Where Temple's bound loses for ¹Σ⁺, ³Σ⁺ and ³Π in NH⁶⁺ at R = 0.8 bohr

Two electrons move in the continuum around fixed nuclei: N and H are a distance R apart, where R = 0.8. In atomic units Ĥ = h₁ + h₂ + 1/r₁₂, with h = −∇²/2 − 7/r_N − 1/r_H. Energies omit the nuclear repulsion, 7/0.8 = 8.75. The point group is C∞v, of whose rotations about the z axis only multiples of 45° are used to sort the states. In each of the sectors ¹Σ⁺ (totally symmetric), ³Σ⁺ and ³Π (transforming like x), the levels are E₀ ≤ E₁ ≤ …, with each multiplet counted once. How is a trial function's residual spread over kinetic energy, and what does weighting it gain?

Bounds are rounded outwards (lower ones and ρ down, upper ones up), and gaps and percentages come from the printed numbers. Gaps, w and w·m are rounded up, and shares of ‖r‖² down.

Certified lower bounds on the levels of h include −25.754 (1σ), −8.005 (2σ), −7.181 (1π), −6.913 (3σ), −3.826 (4σ), −3.573 (2π) and −3.308 (3π). Their sums bound the levels of Ĥ, as the repulsion is positive. Bazley's projection, 1/r₁₂ ≥ (Q r₁₂ Q)⁻¹ with Q spanned by the pairs of 43 orbitals, restores part of it:

sector | some low configurations without repulsion | Bazley's E₀ ≥ | Bazley's E₁ ≥
¹Σ⁺ | (1σ)² −51.508, 1σ 2σ −33.759, 1σ 3σ −32.667 | −47.584 | −32.144
³Σ⁺ | 1σ 2σ −33.759, 1σ 3σ −32.667, 1σ 4σ −29.580 | −32.323 | −31.290
³Π | 1σ 1π −32.935, 1σ 2π −29.327, 1σ 3π −29.062 | −31.404 | −28.523

For a normalized ψ of K symmetrized correlated Gaussians, λ = ⟨Ĥ⟩ is an upper bound and r = (Ĥ − λ)ψ is the residual. If λ < ρ ≤ E₁, then (Ĥ − E₀)(Ĥ − ρ) ≥ 0, which gives Temple's E₀ ≥ λ − ‖r‖²/(ρ − λ). Even with half its kinetic energy, h is certified to stay above −52. So with T the electrons' kinetic energy and any s > 0, Ĥ + c ≥ (T + s)/2 for c = 104 + s/2. Dividing the product by Ĥ + c discounts the residual's short wavelengths, and gives the weighted bound E₀ ≥ λ − μ(ρ + c)/(ρ − λ) for a certified μ ≥ 2⟨r|(T + s)⁻¹|r⟩. Both norms are rounded up far enough to cover the rounding of λ.

Both norms come from m(t) = ⟨r|exp(−tT)|r⟩, in which kinetic energies above about 1/t are damped: ‖r‖² = m(0), and μ must be at least 2∫exp(−st)m(t)dt over t > 0. That integrand is convex, so trapezoids overestimate it, and any μ ≥ Σ w·m will do. The weight w is exp(−st) times the lengths of the intervals beside t, with 2/s for the unbounded one. Each sector's first table has m for several bases, and that sum for the largest, all rounded up. Its second compares some smaller bases' gaps with their error, estimated by the height δ of their λ above the best one.

¹Σ⁺ has ρ = −32.15, s = 20 and c = 114:

t | m, K = 8 | m, K = 32 | m, K = 128 | w | w·m
0 | 270 | 42.5 | 11.6 | 1.00×10⁻⁸ | 1.16×10⁻⁷
1×10⁻⁸ | not computed | not computed | 4.49 | 5.00×10⁻⁸ | 2.25×10⁻⁷
5×10⁻⁸ | not computed | not computed | 1.18 | 1.90×10⁻⁷ | 2.25×10⁻⁷
2×10⁻⁷ | not computed | not computed | 0.161 | 9.50×10⁻⁷ | 1.53×10⁻⁷
1×10⁻⁶ | not computed | 4.89 | 0.0130 | 4.80×10⁻⁶ | 6.24×10⁻⁸
5×10⁻⁶ | not computed | 1.67 | 0.00339 | 1.90×10⁻⁵ | 6.45×10⁻⁸
2×10⁻⁵ | 53.9 | 0.545 | 0.00143 | 9.50×10⁻⁵ | 1.36×10⁻⁷
0.0001 | 17.8 | 0.129 | 0.000507 | 0.000480 | 2.44×10⁻⁷
0.0005 | 5.75 | 0.0314 | 0.000160 | 0.00189 | 3.03×10⁻⁷
0.002 | 1.69 | 0.00845 | 4.44×10⁻⁵ | 0.00913 | 4.06×10⁻⁷
0.01 | 0.218 | 0.00156 | 4.70×10⁻⁶ | 0.0393 | 1.85×10⁻⁷
0.05 | 0.0218 | 0.000167 | 3.17×10⁻⁷ | 0.0516 | 1.64×10⁻⁸

The sum is at most 2.14×10⁻⁶. With μ = 2.14×10⁻⁶ and λ = −47.2877109 the gap is 2.14×10⁻⁶·81.85/15.1377109 ≤ 0.0000116, against Temple's 11.6/15.1377109 ≤ 0.767. So E₀ ∈ [−47.2877225, −47.2877109].

K | λ | δ | ‖r‖² | μ | Temple gap/δ | weighted gap/δ
2 | −46.254 | 1.03 | 1190 | 2.31 | 82 | 13
4 | −47.038 | 0.250 | 810 | 0.602 | 218 | 13
8 | −47.266 | 0.0217 | 270 | 0.0551 | 823 | 14
16 | −47.2856 | 0.00211 | 139 | 0.00552 | 4352 | 14
32 | −47.28756 | 0.000151 | 42.5 | 0.000418 | 18593 | 15

³Σ⁺ has ρ = −31.29, s = 20 and c = 114:

t | m, K = 16 | m, K = 64 | m, K = 256 | w | w·m
0 | 175 | 30.8 | 10.6 | 5.00×10⁻⁸ | 5.30×10⁻⁷
5×10⁻⁸ | not computed | not computed | 2.62 | 2.00×10⁻⁷ | 5.24×10⁻⁷
2×10⁻⁷ | not computed | not computed | 0.548 | 9.50×10⁻⁷ | 5.21×10⁻⁷
1×10⁻⁶ | not computed | 5.48 | 0.0692 | 4.80×10⁻⁶ | 3.33×10⁻⁷
5×10⁻⁶ | not computed | 1.89 | 0.0140 | 1.90×10⁻⁵ | 2.66×10⁻⁷
2×10⁻⁵ | 41.7 | 0.603 | 0.00582 | 9.50×10⁻⁵ | 5.53×10⁻⁷
0.0001 | 12.7 | 0.151 | 0.00241 | 0.000480 | 1.16×10⁻⁶
0.0005 | 3.64 | 0.0400 | 0.000900 | 0.00189 | 1.71×10⁻⁶
0.002 | 1.32 | 0.0110 | 0.000326 | 0.00913 | 2.98×10⁻⁶
0.01 | 0.289 | 0.00208 | 7.21×10⁻⁵ | 0.0393 | 2.84×10⁻⁶
0.05 | 0.0325 | 0.000277 | 7.67×10⁻⁶ | 0.0516 | 3.96×10⁻⁷

The sum is at most 1.19×10⁻⁵. With μ = 1.19×10⁻⁵ and λ = −32.307799 the gap is 1.19×10⁻⁵·82.71/1.017799 ≤ 0.000968, against Temple's 10.6/1.017799 ≤ 10.5. So E₀ ∈ [−32.308767, −32.307799].

K | λ | δ | ‖r‖² | μ | Temple gap/δ | weighted gap/δ
4 | −31.880 | 0.428 | 535 | 0.581 | 2119 | 190
8 | −32.174 | 0.134 | 259 | 0.195 | 2186 | 136
16 | −32.283 | 0.0248 | 175 | 0.0456 | 7106 | 153

³Π has ρ = −28.523, s = 20 and c = 114 (its Gaussians also reach ³Φ, which Bazley's bound puts above −27.454):

t | m, K = 8 | m, K = 32 | m, K = 128 | w | w·m
0 | 268 | 35.8 | 10.1 | 2.00×10⁻⁷ | 2.02×10⁻⁶
2×10⁻⁷ | not computed | not computed | 0.831 | 1.00×10⁻⁶ | 8.31×10⁻⁷
1×10⁻⁶ | not computed | 7.70 | 0.166 | 4.80×10⁻⁶ | 7.97×10⁻⁷
5×10⁻⁶ | not computed | 2.61 | 0.0487 | 1.90×10⁻⁵ | 9.26×10⁻⁷
2×10⁻⁵ | 113 | 0.958 | 0.0233 | 9.50×10⁻⁵ | 2.22×10⁻⁶
0.0001 | 34.6 | 0.252 | 0.0112 | 0.000480 | 5.38×10⁻⁶
0.0005 | 6.39 | 0.0666 | 0.00416 | 0.00189 | 7.87×10⁻⁶
0.002 | 1.82 | 0.0209 | 0.00133 | 0.00913 | 1.22×10⁻⁵
0.01 | 0.389 | 0.00539 | 0.000201 | 0.0393 | 7.90×10⁻⁶
0.05 | 0.0548 | 0.000765 | 1.92×10⁻⁵ | 0.0516 | 9.91×10⁻⁷

The sum is at most 4.12×10⁻⁵. With μ = 4.12×10⁻⁵ and λ = −31.38857 the gap is 4.12×10⁻⁵·85.477/2.86557 ≤ 0.00123, against Temple's 10.1/2.86557 ≤ 3.53. So E₀ ∈ [−31.38980, −31.38857].

K | λ | δ | ‖r‖² | μ | Temple gap/δ | weighted gap/δ
2 | −30.349 | 1.04 | 675 | 1.74 | 355 | 78
4 | −31.127 | 0.262 | 489 | 0.500 | 717 | 63
8 | −31.352 | 0.0366 | 268 | 0.0799 | 2588 | 66

At most 2.72 m(t) of ‖r‖² can lie at kinetic energies T < 1/t, so the rest lies higher. That share is shown for the largest basis, using a lower bound on its ‖r‖². The table also gives the factors by which the error and the two norms fall as K grows, and the enclosure's width relative to the ionization energy (the ion's ground energy, from a separate trial function, less this level's upper bound: −25.753 + 47.287 = 21.534 for ¹Σ⁺, −25.753 + 32.307 = 6.554 for ³Σ⁺, −25.753 + 31.388 = 5.635 for ³Π).

sector | share of ‖r‖² | K | δ falls by | μ by | ‖r‖² by | width | seconds for the largest basis
¹Σ⁺ | 1 − 2.72·1.18/11.5 ≥ 72% at T > 20000000 | 8 → 32 | 144 | 132 | 6.4 | 0.000054% | 13
³Σ⁺ | 1 − 2.72·0.548/10.5 ≥ 85% at T > 5000000 | 4 → 16 | 17 | 13 | 3.1 | 0.015% | 42
³Π | 1 − 2.72·0.831/10.0 ≥ 77% at T > 5000000 | 2 → 8 | 28 | 22 | 2.5 | 0.022% | 19